The vertical singlet–triplet gap of HOB, by partitioning

HOB is linear, in the order H–O–B along z. It has O–H = 0.96 Å and O–B = 1.28 Å. Ĥ is the Coulomb Hamiltonian of 10 electrons (4 more are frozen) in 9 orbitals: 3σ² 4σ² 1π⁴ 5σ² of Hartree–Fock (RHF) in cc-pVDZ, and the 4 virtual combinations closest to the STO-3G space. Its rounded integrals define a finite-basis problem, not the continuum one. Energies are in mEh, with totals counted from E(RHF) = −100.100 Eh. The Fock levels are 3σ −1424 (72% on O), 4σ −877 (64% on O), 1π −595 (88% on O), 5σ −353 (97% on B), 2π 276 (88% on B), 6σ 420 (55% on H) and 7σ 879 (57% on B). Percentages are uncertified weights of orbitals on atoms and, below, of vectors in excitations i → a of the RHF determinant (only the largest are listed). The active orbitals are then relaxed to minimize the mean energy of the two states below (CASSCF), and keep their names.

Bound G = E(triplet) − E(singlet) between the lowest states of each spin in these orbitals (labels in C₂v), from growing sets of perturbatively selected configurations. Bounds are rounded outwards. Widths are taken from the printed bounds; other table entries, intermediate steps and diagnostics use unrounded values.

As an exception, the bounds on G come from the printed bounds on the two energies. The Ritz bound U is rounded up.

Each set starts from the heaviest configuration in its spin's lowest state, as found by an untimed diagonalization. The kept configurations give a Ritz bound U, with residual r. Replacing Ĥ's block among the others by anything smaller gives a lower bound, as a small Schur complement. Two choices are a flat floor q, and a scaled diagonal U + κ(D − U), with D each configuration's mean energy. The best q and κ are found from that whole block, and proved by Cholesky factorizations. For small r, the scaled bound is usually about U − e₂/κ, where e₂ = Σr²/(D − U) is the second-order correction.

The singlet (1436 ¹A₁ states) starts from RHF's occupations. Its largest second-order terms are 30.3 (1π² → 2π²), 25.4 (4σ 1π → 2π 7σ) and 16.1 (3σ 1π → 2π 6σ). With a residual norm of 534.12 and q = 326, the flat bound is 165.50 − √(160.50² + 534.12²) ≈ −392.3.
kept | ms | U | ‖r‖ | q | flat bound | e₂ | κ | scaled bound | state that limits κ
1 | 1900 | 5.1 | 534 | 326 | −392.3 | 137 | 0.46 | −225.7 | 73% 1π → 2π
7 | 2000 | −43.3 | 417 | 346 | −312.5 | 67.9 | 0.50 | −167.3 | 73% 1π → 2π
26 | 1900 | −84.6 | 254 | 404 | −239.5 | 22.6 | 0.56 | −127.5 | 36% 1π → 2π
93 | 1700 | −102.3 | 129 | 785 | −126.3 | 4.12 | 0.69 | −108.8 | 55% 1π² → 2π²
261 | 1800 | −105.4 | 63.3 | 1350 | −108.6 | 0.927 | 0.75 | −106.8 | 14% 4σ 1π² → 2π² 6σ
646 | 3200 | −106.286 | 19.0 | 1955 | −106.475 | 0.0698 | 0.77 | −106.381 | 18% 4σ 1π² → 2π² 6σ
With 261 kept, the scaled bound is 0.45 under the uncertified −106.353, and the flat one 2.2.

The triplet (1900 ³B₁ states) starts from 5σ → 2π. Its largest second-order terms are 22.9 (4σ 1π 5σ → 2π² 7σ), 21.6 (1π² 5σ → 2π³) and 14.9 (3σ 1π 5σ → 2π² 6σ). With a residual norm of 509.72 and q = 468, the flat bound is 293.83 − √(174.17² + 509.72²) ≈ −244.9.
kept | ms | U | ‖r‖ | q | flat bound | e₂ | κ | scaled bound | state that limits κ
1 | 4900 | 119.7 | 510 | 468 | −244.9 | 119 | 0.54 | −67.7 | 79% 1π 5σ → 2π²
14 | 4500 | 84.2 | 406 | 476 | −175.8 | 66.3 | 0.57 | −24.9 | 76% 1π 5σ → 2π²
35 | 4600 | 63.2 | 319 | 484 | −114.5 | 39.6 | 0.59 | −2.1 | 74% 1π 5σ → 2π²
113 | 4100 | 30.8 | 141 | 509 | −24.2 | 5.48 | 0.65 | 21.9 | 79% 1π 5σ → 2π²
340 | 3900 | 26.4 | 60.5 | 991 | 21.9 | 0.851 | 0.72 | 25.1 | 23% 1π³ → 2π² 6σ
861 | 6600 | 25.628 | 14.5 | 1354 | 25.453 | 0.0430 | 0.78 | 25.569 | 29% 1π² → 2π 6σ
With 340 kept, the scaled bound is 0.48 under the uncertified 25.585, and the flat one 3.7. Ignoring the signs outside the kept 340, as Gershgorin's discs do, would cut κ from 0.72 to 0.05.

Factorizations show that no other symmetry of either spin in this space falls below its bound. Row by row, with the better lower bound, G lies in [−72.8, 345.4], [18.4, 251.5], [82.5, 190.7], [124.2, 139.6], [130.5, 133.2] and [131.855, 132.009]. The last is [3.5879, 3.5922] eV, with a width of 0.12% of the uncertified |G| = 131.9 mEh. In this space the singlet is lower, as row 2 is the first to show.

Varying O–B, with new orbitals and about 45% kept:
O–B | singlet | energy | triplet | energy | G
1.10 Å | ¹A₁, 95% RHF's occupations | [−50.518, −50.460] | ³B₁, 97% 5σ → 2π | [102.636, 102.673] | [153.096, 153.191]
1.28 Å | ¹A₁, 94% RHF's occupations | [−106.381, −106.286] | ³B₁, 96% 5σ → 2π | [25.569, 25.628] | [131.855, 132.009]
1.50 Å | ¹A₁, 92% RHF's occupations | [−78.92, −78.80] | ³B₁, 95% 5σ → 2π | [41.495, 41.565] | [120.295, 120.485]
1.70 Å | ¹A₁, 91% RHF's occupations | [−31.32, −31.06] | ³B₁, 94% 5σ → 2π | [88.03, 88.21] | [119.09, 119.53]
2.00 Å | ¹A₁, 79% RHF's occupations | [44.3, 45.4] | ³A₁, 85% 1π → 2π | [143.97, 144.35] | [98.57, 100.05]

So G falls at each step from 1.10 Å to 2.00 Å.